Exactly solvable pieces for the spin-1/2 Heisenberg model on the stacked dice lattice, J = (1, 1, 1)

Spins 1/2 sit on the infinite stacked dice lattice (identical layers directly above each other). Its 3D cell has three sites (A, B1, B2), and B1(1,0,0) is B1 shifted by (1,0,0) cells. Each cell's nine bonds form three symmetry classes:
class 1, J₁ = 1: A–B1, A–B1(1,0,0), A–B1(0,1,0), A–B2, A–B2(−1,0,0), A–B2(0,−1,0) (in a layer, making sheets)
class 2, J₂ = 1: B1–B1(0,0,1), B2–B2(0,0,1) (between layers, making chains)
class 3, J₃ = 1: A–A(0,0,1) (between layers, making chains)
H = Σ J Sᵢ·Sⱼ counts each bond once, with ħ = 1. Bound the ground-state energy per site, e.

Decimal bounds are rounded outwards (lower ones down, upper ones up). Gaps and percentages come from the printed numbers.

Let cₖ be the mean of ⟨S·S⟩ over class k. The classes have 2, 2/3 and 1/3 bonds per site, so e = 2c₁ + (2/3)c₂ + (1/3)c₃. An operator inequality on a small piece, averaged over its symmetry copies, constrains c₁, c₂ and c₃ in any state. Minimizing e under such constraints gives a lower bound. A piece's sites are numbered as listed, and a sum of spins shares its letter with its quantum number.

Single bonds allow −3/4 ≤ c₁, c₂, c₃ ≤ 1/4, so e ≥ −9/4, with the optimum c = (−3/4, −3/4, −3/4).

Stars.
(a) On the five-arm star {B1, A, A(−1,0,0), A(0,−1,0), B1(0,0,1), B1(0,0,−1)}, K = S₂+…+S₆ and T = S₁+K give S₁·K = (1/2)T(T+1) − (1/2)K(K+1) − 3/8, with minimum −7/4 at (K, T) = (5/2, 2) (next −5/4 at (3/2, 1), then −3/4 at (1/2, 0)). Its bonds 1–2, 1–3, 1–4 (class 1) and 1–5, 1–6 (class 2) give 3c₁ + 2c₂ ≥ −7/4, which the last optimum's −15/4 violates.
(b) On the eight-arm star {A, B1, B2, A(0,0,1), A(0,0,−1), B1(1,0,0), B1(0,1,0), B2(−1,0,0), B2(0,−1,0)}, K = S₂+…+S₉ and T = S₁+K give S₁·K = (1/2)T(T+1) − (1/2)K(K+1) − 3/8, with minimum −5/2 at (K, T) = (4, 7/2) (next −2 at (3, 5/2), then −3/2 at (2, 3/2)). Its bonds 1–2, 1–3, 1–6, 1–7, 1–8, 1–9 (class 1) and 1–4, 1–5 (class 3) give 6c₁ + 2c₃ ≥ −5/2, which the last optimum's −6 violates.
By (a) and (b), e = (1/3)(3c₁ + 2c₂) + (1/6)(6c₁ + 2c₃) ≥ −7/12 − 5/12 = −1, now at c = (−1/3, −3/8, −1/4).

Complete multipartite pieces.
(c) On the square {A, A(1,0,0), B2, B1(1,0,0)} (opposite corners first), K = S₁+S₂, L = S₃+S₄ and T = K+L give K·L = (1/2)T(T+1) − (1/2)L(L+1) − (1/2)K(K+1), with minimum −2 at (K, L, T) = (1, 1, 0) (next −1 at (1, 1, 1)). Its four bonds of class 1 give 4c₁ ≥ −2, which the last optimum's −4/3 satisfies.
They gain nothing, as c = (−1/3, −3/8, −1/4) still satisfies both inequalities kept for these pieces. The other is 2c₁ + c₂ + c₃ ≥ −2, from equal weights on the square {A, B1(0,0,1), B1, A(0,0,1)} (opposite corners first).

Trial states give upper bounds.
Put B1 and B2 down and A up, reversing with each step along the third axis. Then 6 of 6, 2 of 2 and 1 of 1 bonds are antiparallel, so c = (−1/4, −1/4, −1/4) and e ≤ −3/4 = −0.75.
On each antiparallel bond, with i up and j down, now apply exp(−2iθ SˣᵢSʸⱼ), and write s = sin θ, u = cos θ. These gates commute, and a partner of spin S shortens a site's mean spin by u^(2S). Summing 2S over a site's partners gives m = 8 (A) and 5 (B1, B2). With g = uᵐ⁻¹, a gated bond's ⟨S·S⟩ is multiplied by gᵢgⱼ + s(gᵢ + gⱼ):
  c₁ = −(1/4)u¹¹ − (1/4)su⁴ − (1/4)su⁷
  c₂ = −(1/4)u⁸ − (1/2)su⁴
  c₃ = −(1/4)u¹⁴ − (1/2)su⁷
At s = 0.17, c ≈ (−0.29119, −0.30249, −0.28031) and e ≤ −0.8774.

Each row keeps the pieces above it, except in the last column. Gaps run from the exact fractions above to the −0.8774 of the gated state, relative to its magnitude.
pieces added | inequalities kept for these pieces (the strongest for each left side) | e ≥ | gap | e ≥ from these and single bonds
single bonds | 6 | −2.2500 | 156% | −2.2500
stars | 12 | −1.0000 | 14% | −1.0000
complete multipartite pieces | 2 | −1.0000 | 14% | −1.5834
The last column also rests on:
  for complete multipartite pieces, e = (1/3)c₂ + (1/3)(4c₁) + (1/3)(2c₁ + c₂ + c₃) ≥ −1/4 − 2/3 − 2/3 = −19/12
Of the inequalities kept in all rows together, ten aren't printed above, as no bound in the table needs them.

So −1.0000 ≤ e ≤ −0.8774. The gated state leaves slack 0.2715 in (a) and 0.1922 in (b). Multiplied by 1/3 and 1/6, that is 74% and 26% of the gap of 0.1226. With e ≤ −0.8774, single bonds and the lettered inequalities force −0.500 ≤ c₁ ≤ −0.063; c₂ ≤ 0.059.

Varying J₂ alone also uses:
  2c₁ + 2c₃ ≥ −3/2, from equal weights on the four-arm star {A, B1, B2, A(0,0,1), A(0,0,−1)}
  2c₁ + 2c₂ ≥ −3/2, from equal weights on the four-arm star {B1, A, A(−1,0,0), B1(0,0,1), B1(0,0,−1)}
  6c₁ ≥ −2, from equal weights on the six-arm star {A, B1, B2, B1(1,0,0), B1(0,1,0), B2(−1,0,0), B2(0,−1,0)}
The bound is then a broken line:
J₂ | optimal c | e ≥
0 to 1 | (−1/3, −3/8, −1/4) | −3/4 − (1/4)J₂
1 to 2 | (−1/4, −1/2, −1/2) | −2/3 − (1/3)J₂